Choosing moments to bound the energy of a seven-site cluster with eight bonds in the Hubbard model

The seven sites have one orbital each, and the eight bonds are 1–2–3–4–5, 1–4, 2–5, 2–7 and 4–6. The Hamiltonian is H = −t Σ hᵢⱼ + U Σ nᵢ↑nᵢ↓, where hᵢⱼ = Σσ (c†ᵢσ cⱼσ + h.c.) hops along a bond. Here t = 1 and U = 4, so energies are in units of t.

E₀ is the lowest energy of this finite lattice model with seven electrons. Which of 10 families of constraints raise a lower bound on it most cheaply?

Bounds are rounded outwards (lower ones down, upper ones up), and in the table of candidates, shares between 1.5% and 2% are rounded down. Unless stated otherwise, gaps and percentages come from the printed numbers.

The one-electron levels are ±2.646, ±1 and 0 (three times), so seven free electrons leave an open shell, with three in the three orbitals at 0, at a total of −7.29. With the interaction, the best determinant found, with Sᶻ = 3/2, gives E₀ ≤ −3.3336, and a Lanczos vector of spin 3/2 over 1225 determinants gives E₀ ≤ −3.6990. Their difference, 0.3654, serves as the correlation energy.

A ground state chosen with total Sᶻ = ½ makes the matrix ⟨A†B⟩ positive semidefinite for A, B in any list of operators, and has ⟨A†(Σnᵢ − 7)⟩ = ⟨A†(Sᶻ − ½)⟩ = 0, so the least ⟨H⟩ under these conditions is a lower bound. The first list has 1, cᵢσ, nᵢ, nᵢ↑nᵢ↓, cᵢ↑cᵢ↓, the spins Sᵢ and their adjoints. Operators that lead to an impossible sector are set to annihilate the state. Averaging over particle–hole conjugation and the 12 permutations of the sites that preserve H leaves 59 unknown moments, and the bound is −7.2916, which up to rounding is no better than dropping the interaction. No state has the optimal moments found. They make site 2 empty, single and double with probabilities p₀ = 0.000, p₁ = 1.000 and p₂ = 0.000, for which Cauchy–Schwarz limits √(⟨h₁₂⟩² + ⟨h₂₃⟩² + ⟨h₂₅⟩² + ⟨h₂₇⟩²) to √(8p₁)(√p₀ + √p₂) = 0.00, yet they have √(0.756² + 0.756² + 0.756² + 1.378²) = 1.90.

At site 2 the equations of motion are
  [c₂↑, H] = −c₁↑ − c₃↑ − c₅↑ − c₇↑ + 4n₂↓c₂↑,
  [n₂↓c₂↑, H] = 4n₂↓c₂↑ − (n₂↓c₁↑ − S⁻₂c₁↓ + c†₁↓c₂↑c₂↓) − (n₂↓c₃↑ − S⁻₂c₃↓ + c†₃↓c₂↑c₂↓) − (n₂↓c₅↑ − S⁻₂c₅↓ + c†₅↓c₂↑c₂↓) − (n₂↓c₇↑ − S⁻₂c₇↓ + c†₇↓c₂↑c₂↓).
They suggest some of these 10 candidates, each taken together with adjoints, spin-rotated images and i ↔ j:
- Hubbard operators: nᵢ↓cᵢ↑ on the 7 sites
- bond hops: c†ᵢσ cⱼσ′ on the 8 bonds
- bond pairs: cᵢσ cⱼσ′ on the 8 bonds
- spin-dressed electrons: Sᶻᵢcⱼ↑ + S⁻ᵢcⱼ↓ on the 8 bonds
- charge-dressed electrons: nᵢcⱼ↑ on the 8 bonds
- spin-3/2 operators: S⁺ᵢcⱼ↓ on the 8 bonds
- spin twists: Sᵢ×Sⱼ on the 8 bonds
- distant spin dressings: Sᶻᵢcₖ↑ + S⁻ᵢcₖ↓ on the 10 pairs i, k two bonds apart
- three-site density matrices: ρ ⪰ 0 on the 15 connected triples
- four-site density matrices: ρ ⪰ 0 on the 17 connected sets of four

Each round tries every candidate left. The table gives the share of the remaining gap that it closes, and in brackets the moments that it adds. Of those that close at least 2% and a third of the round's largest share, the best per added moment is kept. A row ends when its family is kept. We stop after six rounds. Figures for sets whose bounds aren't printed use unrounded values.

candidate | round 1 | round 2 | round 3 | round 4 | round 5 | round 6
Hubbard operators | 79% (18)
bond hops | 63% (60) | 0.4% (56) | 9% (45) | <0.1% (37) | 4% (10) | 1.9% (10)
bond pairs | 50% (29) | 0% (25) | 0% (22) | 0% (22) | 4% (4) | 2% (4)
spin-dressed electrons | 0% (43) | 72% (51)
charge-dressed electrons | 55% (39) | 11% (47) | 5% (64) | 6% (84) | 16% (19)
spin-3/2 operators | 0% (63) | 0.1% (71) | 22% (68) | 3% (76) | 11% (22) | 11% (26)
spin twists | 0% (22) | 0% (22) | 5% (19) | 0% (15) | 0.4% (3) | 0.3% (3)
distant spin dressings | 0% (43) | 42% (50) | 46% (80)
three-site density matrices | 59% (205) | 35% (192) | 35% (163) | 8% (151) | 0% (0) | 0% (0)
four-site density matrices | 85% (2309) | 73% (2293) | 53% (2249) | 45% (2189)

round | added | moments | largest block | seconds for the kept set | E₀ ≥ | gap/correlation energy
1 | Hubbard operators | 77 | 8 | 0.03 | −4.4368 | 202%
2 | spin-dressed electrons | 128 | 14 | 0.06 | −3.9021 | 56%
3 | distant spin dressings | 208 | 22 | 0.1 | −3.8081 | 30%
4 | four-site density matrices | 2397 | 36 | 26 | −3.7586 | 16%
5 | charge-dressed electrons | 2416 | 36 | 23 | −3.7493 | 14%
6 | spin-3/2 operators | 2442 | 36 | 31 | −3.7439 | 12%

The spin-dressed electrons work together with the Hubbard operators: they raise the bound by under 0.001 in round 1, but by 0.5347 in round 2. Once the Hubbard operators are in, the gain from four-site density matrices falls from 3.044 to 0.539. Leaving one family out of the final set multiplies its gap by 3.4 (Hubbard operators), 2.2 (spin-dressed electrons), 1.38 (distant spin dressings), 2.2 (four-site density matrices), 1.18 (charge-dressed electrons) and 1.12 (spin-3/2 operators).

Here are some uncertified moments of the optima found, beside the symmetry-averaged trial state's. Spin correlations are left out where the energy needn't fix them yet.

moment | round 1 | round 2 | round 6 | trial state
⟨n₁↑n₁↓⟩ | 0.048 | 0.062 | 0.063 | 0.062
⟨n₂↑n₂↓⟩ | 0.120 | 0.120 | 0.125 | 0.126
⟨n₆↑n₆↓⟩ | 0.048 | 0.058 | 0.060 | 0.060
⟨h₁₂⟩ | 0.707 | 0.664 | 0.655 | 0.645
⟨h₂₇⟩ | 1.055 | 1.043 | 1.028 | 1.034
⟨S₁·S₂⟩ | – | −0.190 | −0.184 | −0.191
⟨S₂·S₇⟩ | – | −0.387 | −0.365 | −0.369

The mean occupations per one-electron orbital, each rounded on its own, are:

level | round 1 | round 2 | round 6 | trial state
−2.646 | 1.937 | 1.879 | 1.872 | 1.870
−1.000 | 1.699 | 1.710 | 1.685 | 1.668
0.000 | 1.000 | 1.000 | 1.000 | 1.000
1.000 | 0.301 | 0.290 | 0.315 | 0.332
2.646 | 0.063 | 0.121 | 0.128 | 0.130

With the multipliers checked in interval arithmetic, the families kept give −3.7439 ≤ E₀ ≤ −3.6990. For other values of U, here is the bracket with the first list and Hubbard operators, and the share of it that one more family closes. Families that would need 1800 moments or more in the original model are left out.

U | −8 | −2 | 1 | 2 | 8 | 16
E₀ ≤ | −27.701 | −11.663 | −6.112 | −5.129 | −2.237 | −1.204
E₀ ≥ | −29.054 | −12.166 | −6.367 | −5.598 | −3.041 | −1.794
bond hops | 4% | 2% | 0% | 0% | 3% | 5%
bond pairs | 0% | 0% | 0% | 0% | 0% | 2%
spin-dressed electrons | 13% | 8% | 74% | 73% | 76% | 80%
charge-dressed electrons | 32% | 24% | 8% | 9% | 12% | 13%
spin-3/2 operators | 7% | 1% | 0.5% | 0.3% | 0.1% | 0.2%
spin twists | 0% | 0% | 0% | 0% | 0% | 0%
distant spin dressings | 11% | 12% | 59% | 53% | 31% | 18%
three-site density matrices | 47% | 30% | 35% | 34% | 39% | 44%